Thermal magnetization of the spin-½ Ising ferromagnet in a tilted field on the trimerized chain at T = 4

The infinite trimerized chain has sites A, B and C in each cell (x). With a bare letter meaning cell 0, the bonds of type 1 are the translates of A–B and B–C; those of type 2 are the translates of A–C(−1). Each site has Pauli matrices X, Y, Z, and H is the sum of −ZᵢZⱼ over bonds of type 1, −(1/4) ZᵢZⱼ over bonds of type 2 and −2 Xᵢ − Zᵢ over sites. Bound ⟨Z₁⟩, where spin 1 is on A, in any equilibrium state at temperature T = 4 that has all of H's symmetries.

Bounds are rounded outwards (lower ones down, upper ones up), unless marked "about". Gaps come from the printed numbers.

In equilibrium no local operator a can lower the free energy, which gives the energy–entropy balance ⟨a†[H,a]⟩/T ≥ ⟨a†a⟩ ln(⟨a†a⟩/⟨aa†⟩). The right side is convex, and so at least its tangent (1 + t)⟨a†a⟩ − c⟨aa†⟩ whenever c ≥ eᵗ.

Number the nearby sites 2 = B, 3 = C(−1), 4 = C. Then [H, X₁] = −2iY₁Z₂ − (1/2)iY₁Z₃ − 2iY₁ and [H, Z₁] = 4iY₁, and so on. Symmetry, with complex conjugation, reduces the averages needed below to m₁ = ⟨Z₁⟩, m₂ = ⟨X₁⟩, m₃ = ⟨Z₂⟩, m₄ = ⟨X₁Z₂⟩, m₅ = ⟨Z₁Z₂⟩, m₆ = ⟨Z₁Z₃⟩ and m₇ = ⟨X₁Z₃⟩. Each inequality is scaled to whole numbers.

For a lower bound:
a = X₁ + iY₁ − Z₁ has ⟨a†a⟩ = 3 − 2m₁ − 2m₂, ⟨aa†⟩ = 3 + 2m₁ + 2m₂ and ⟨a†[H,a]⟩ = −12 + 7m₁ + 10m₂ − 4m₃ + 2m₄ + 4m₅ + m₆ + (1/2)m₇, and with t = −1/4, c = 11/14 gives −162 + 270m₁ + 312m₂ − 56m₃ + 28m₄ + 56m₅ + 14m₆ + 7m₇ ≥ 0.
a = X₁ + iY₁ + Z₁ has ⟨a†a⟩ = 3 − 2m₁ + 2m₂, ⟨aa†⟩ = 3 + 2m₁ − 2m₂ and ⟨a†[H,a]⟩ = 4 − m₁ + 6m₂ − 4m₃ − 2m₄ + 4m₅ + m₆ − (1/2)m₇, and with t = 1, c = 11/4 gives 26 + 74m₁ − 64m₂ − 8m₃ − 4m₄ + 8m₅ + 2m₆ − m₇ ≥ 0.
Stationarity, ⟨[H, Y₁]⟩ = 0, gives 8m₁ − 4m₂ − 4m₄ − m₇ = 0.
Added with weights 3, 14, 7, these make −122 + 1902m₁ + 12m₂ − 280m₃ + 280m₅ + 70m₆ ≥ 0. As no m exceeds 1 in size, m₁ ≥ −260/951, about −0.273.

For an upper bound:
a = X₁ − iY₁ has ⟨a†a⟩ = 2 + 2m₁, ⟨aa†⟩ = 2 − 2m₁ and ⟨a†[H,a]⟩ = 4 + 5m₁ + 4m₂ + 4m₃ + 4m₅ + m₆, and with t = 3/2, c = 9/2 gives 20 − 51m₁ + 4m₂ + 4m₃ + 4m₅ + m₆ ≥ 0.
a = X₁ − iY₁ − Z₁ has ⟨a†a⟩ = 3 + 2m₁ + 2m₂, ⟨aa†⟩ = 3 − 2m₁ − 2m₂ and ⟨a†[H,a]⟩ = 12 + 9m₁ + 10m₂ + 4m₃ + 2m₄ + 4m₅ + m₆ + (1/2)m₇, and with t = 3/2, c = 9/2 gives 72 − 94m₁ − 92m₂ + 8m₃ + 4m₄ + 8m₅ + 2m₆ + m₇ ≥ 0.
Added with weights 21, 1, these make 492 − 1165m₁ − 8m₂ + 92m₃ + 4m₄ + 92m₅ + 23m₆ + m₇ ≥ 0. As no m exceeds 1 in size, m₁ ≤ 712/1165, about 0.611.

Imposing this for every a on k connected sites, at 12 equally spaced t up to ±1.375, with stationarity and positive density matrices on k + 1 sites, is a semidefinite program. Gaps are relative to a 14-site cluster's uncertified 0.30.
k | shapes of k sites | unknown averages | m₁ ≥ | m₁ ≤ | gap | time
1 | 2 | 13 | −0.015 | 0.479 | 165% | 0.3 s
2 | 2 | 46 | 0.272 | 0.323 | 17% | 0.3 s
3 | 2 | 163 | 0.295 | 0.306 | 3.7% | 5 s

At k = 3, the range is [−0.325, 0.673] without the balance inequalities, [0.294, 0.673] with only the negative t, [0.189, 0.306] with only the positive t, and [0.293, 0.308] with four t up to ±1.125. Leaving out stationarity gives [0.265, 0.333]. At other temperatures, with the t spaced to suit, it is [0.066, 0.068] at T = 16, [0.140, 0.144] at T = 8, [0.526, 0.543] at T = 2 and [0.652, 0.662] at T = 1.